Proving the ground-state spin of a ring of 7 sites with bonds to first and second neighbours as a hopping varies

The seven sites have one orbital each, and the 14 bonds are 1–2–…–7, 1–3, 1–6, 1–7, 2–4, 2–7, 3–5, 4–6 and 5–7. The Hamiltonian is H = −t Σ hᵢⱼ + U Σ nᵢ↑nᵢ↓, where hᵢⱼ = Σσ (c†ᵢσ cⱼσ + h.c.) hops along a bond. Here t = 1 and U = 8, so energies are in units of t.

Let H(λ) be this Hamiltonian with the hopping on 1–3 multiplied by λ. E(S) is the finite model's lowest energy with four electrons and total spin S. Which spin is lowest at each point of 0.2 ≤ λ ≤ 2.4?

Lower bounds are rounded down, intervals where the spin is proved are rounded inwards, and those that contain a crossing outwards. Percentages come from the printed intervals.

Values on a grid prove nothing in between, but each E is a minimum of functions linear in λ, and so is concave. It therefore lies above the chord through any two lower bounds, between their points, and below the straight line ⟨H(λ)⟩ of any one trial state, whose slope is that state's hopping energy on the scaled bonds per unit λ. The lower bounds below come from verified Cholesky factorizations (the numbers of multiplets are 196 for S = 0 and 210 for S = 1; 0.4 s in all), and the lines from the lowest state at each point, rounded upwards.

λ | E(0) ≥ | line above E(0) | E(1) ≥ | line above E(1) | other spins ≥
0.2 | −7.5375 | −7.6084 + 0.3552λ | −7.5109 | −7.5098 − 0.0052λ | −5.1356
0.28 | −7.5107 | −7.5986 + 0.3144λ | −7.5129 | −7.5003 − 0.0446λ | −5.1160
0.5 | −7.4558 | −7.5445 + 0.1777λ | −7.5349 | −7.4568 − 0.1559λ | −5.0741
1 | −7.5002 | −7.0682 − 0.4318λ | −7.6764 | −7.2688 − 0.4074λ | −5.0490
1.5 | −7.8780 | −6.4408 − 0.9581λ | −7.9369 | −6.9962 − 0.627λ | −5.3838
1.7 | −8.0776 | −6.3225 − 1.0323λ | −8.0699 | −6.876 − 0.7022λ | −5.5295
2.4 | −8.8538 | −6.0451 − 1.1702λ | −8.6400 | −6.4442 − 0.9148λ | −6.0814

The lines above E(0) from λ = 1.7 and 2.4 meet at λ ≈ 2.0116, at a height of −8.3991. The nearest rival chord, under E(1), is at −8.3237 there and clears both ends too, so S = 0 on that whole interval. Between λ = 1.7 and 1.5, the chord under E(1) minus the line −6.3225 − 1.0323λ above E(0) goes from 0.00751 to −0.06595, which gives S = 0 from 1.7 down to 1.6796. Between λ = 0.28 and 0.2, the chord under E(0) minus the line −7.5003 − 0.0446λ above E(1) goes from 0.002088 to −0.02828, which gives S = 1 from 0.28 down to 0.2745. The points were chosen one at a time, each near the middle of a long stretch that was still open. Using every interval's chords and the lines from its two ends, they decide this much:

point added | proved | share of the range left open
0.2 and 2.4 | S = 0 on (0.2, 0.23) and (2.08, 2.4) | 84%
1 | S = 0 on (0.2, 0.24) and (1.96, 2.4); S = 1 on (0.62, 1.31) | 47%
1.5 | S = 0 on (0.2, 0.24) and (1.84, 2.4); S = 1 on (0.62, 1.62) | 27%
0.5 | S = 0 on (0.2, 0.26) and (1.84, 2.4); S = 1 on (0.3, 1.62) | 12%
1.7 | S = 0 on (0.2, 0.26) and (1.68, 2.4); S = 1 on (0.297, 1.673) | 2.0%
0.28 | S = 0 on (0.2, 0.2731) and (1.6796, 2.4); S = 1 on (0.2745, 1.6734) | 0.35%

The singlet and the triplet cross somewhere in 0.2731 ≤ λ ≤ 0.2745. At λ = 0.28 their lines' slopes are 0.3144 and −0.0446, so raising λ favours the triplet. The triplet and the singlet cross somewhere in 1.6734 ≤ λ ≤ 1.6796. At λ = 1.7 their lines' slopes are −0.7022 and −1.0323, so raising λ favours the singlet.